A waveguide of width 3 with two bulges

x | 0 | 3 | 5 | 7 | 8 | 9 | 12 | 14 | 16 | 20 | 26
ceiling | 3 | 1 | −1 | 3 | 6 | 4 | 3 | 4 | 6 | 4 | 0
floor | 0 | 0 | −2 | −1 | 0 | 1 | 2 | 2 | 1 | −1 | −3

Two hard walls run straight between these heights, and level beyond them. Bound the eigenvalues λₙ of −∇² below the continuum.

Bounds are rounded outwards (lower ones down, upper ones up), and all levels with the potential V are rounded down. Gaps and percentages come from the printed numbers.

The continuum's edge is π²/9 = 1.096623. A cross-section of width w costs at least V = π²/w², so the lowest level of −f″ + Vf is a lower bound. Trial states f(x) times the local transverse ground state instead see W = V + (π²(a² + ab + b²)/3 + (a − b)²/4)/w², where a and b are the floor's and ceiling's slopes. So every level of −f″ + Wf is an upper bound (Born–Huang).

x | w | a, b | Ww²
0 to 3 | 3 to 1 | 0, −2/3 | 31π²/27 + 1/9 = 11.44
3 to 5 | 1 | −1, −1 | 2π² = 19.74
5 to 7 | 1 to 4 | 1/2, 2 | 11π²/4 + 9/16 = 27.70
7 to 8 | 4 to 6 | 1, 3 | 16π²/3 + 1 = 53.64
8 to 9 | 6 to 3 | 1, −2 | 2π² + 9/4 = 21.99
9 to 12 | 3 to 1 | 1/3, −1/3 | 28π²/27 + 1/9 = 10.35
12 to 14 | 1 to 2 | 0, 1/2 | 13π²/12 + 1/16 = 10.75
14 to 16 | 2 to 5 | −1/2, 1 | 5π²/4 + 9/16 = 12.90
16 to 20 | 5 | −1/2, −1/2 | 5π²/4 = 12.34
20 to 26 | 5 to 3 | −1/3, −2/3 | 34π²/27 + 1/36 = 12.46

At the energy edge − κ², the solution that decays on the left starts with f′/f = κ. By Sturm, a level lies lower exactly if f has a node or ends with f′/f < −κ. In unit steps, integrate with each step's least V at κ = 0.79, and with its largest W at κ = 0.66. The integration carries unrounded values.

to x | w there | least V | f′/f | largest W | f′/f
1 | 7/3 | 1.097 | 0.790 | 2.102 | 1.139
2 | 5/3 | 1.813 | 1.115 | 4.119 | 1.838
3 | 1 | 3.553 | 1.732 | 11.443 | 3.281
4 | 1 | 9.870 | 3.062 | 19.739 | 4.4
5 | 1 | 9.870 | 3.065 | 19.739 | 4.4
6 | 5/2 | 1.579 | 1.185 | 27.704 | 5.2
7 | 4 | 0.617 | 0.621 | 4.433 | 1.979
8 | 6 | 0.274 | 0.245 | 3.352 | 1.652
9 | 3 | 0.274 | 0.026 | 2.443 | 1.355
10 | 7/3 | 1.097 | 0.534 | 1.900 | 1.137
11 | 5/3 | 1.813 | 1.076 | 3.725 | 1.728
12 | 1 | 3.553 | 1.730 | 10.346 | 3.109
13 | 3/2 | 4.386 | 1.973 | 10.755 | 3.177
14 | 2 | 2.467 | 1.440 | 4.780 | 2.045
15 | 7/2 | 0.806 | 0.757 | 3.225 | 1.617
16 | 5 | 0.395 | 0.381 | 1.053 | 0.807
17 | 5 | 0.395 | 0.217 | 0.493 | 0.339
18 | 5 | 0.395 | 0.112 | 0.493 | 0.119
19 | 5 | 0.395 | 0.029 | 0.493 | −0.052
20 | 5 | 0.395 | −0.050 | 0.493 | −0.243
21 | 14/3 | 0.395 | −0.136 | 0.572 | −0.447
22 | 13/3 | 0.453 | −0.181 | 0.663 | −0.803
23 | 4 | 0.526 | −0.156 | 0.779 | −3.036
24 | 11/3 | 0.617 | −0.022 | 0.926 | node
25 | 10/3 | 0.734 | 0.224 | 1.121 | –
26 | 3 | 0.888 | 0.493 | 1.384 | –

The first ends above −0.79 with no node, so no level is below 0.4725. The second has a node, so λ₁ ≤ 0.6611. These and finer steps give these levels, where with V only the first is a bound:

step | levels with V | with W
1 | 0.4870, 0.7213, 0.7471, 0.9939 | 0.6469, 0.9859
1/4 | 0.5009, 0.7580, 0.8868, 1.0393 | 0.6234, 0.9276
1/32 | 0.5056, 0.7701, 0.9462, 1.0533 | 0.6176, 0.9125

Cutting off a lead 1.5 widths down with a Robin wall of coefficient κ leaves a tail that costs at least its threshold minus κ². So λₙ is at least the smaller of that and the cut region's n-th level, which finite elements bound by Lehmann–Goerisch. The same functions, with tails that decay at the rate κ, give upper bounds. Binding is the edge minus the upper bound.

n | κ | lower | upper | binding/edge | gap/binding
1 | 0.7025 | 0.602902 | 0.602903 | 45.0% | 0.00020%
2 | 0.4926 | 0.853875 | 0.853876 | 22.1% | 0.00041%

Neumann cuts at x = 0 and 26 leave level 3 at or above 1.101, so exactly two levels lie below the edge. Of the binding energies of the first two, in steps of 1/32, V gives 120% and 135%, and W gives 97% and 76%. The stepped V also has two spurious levels.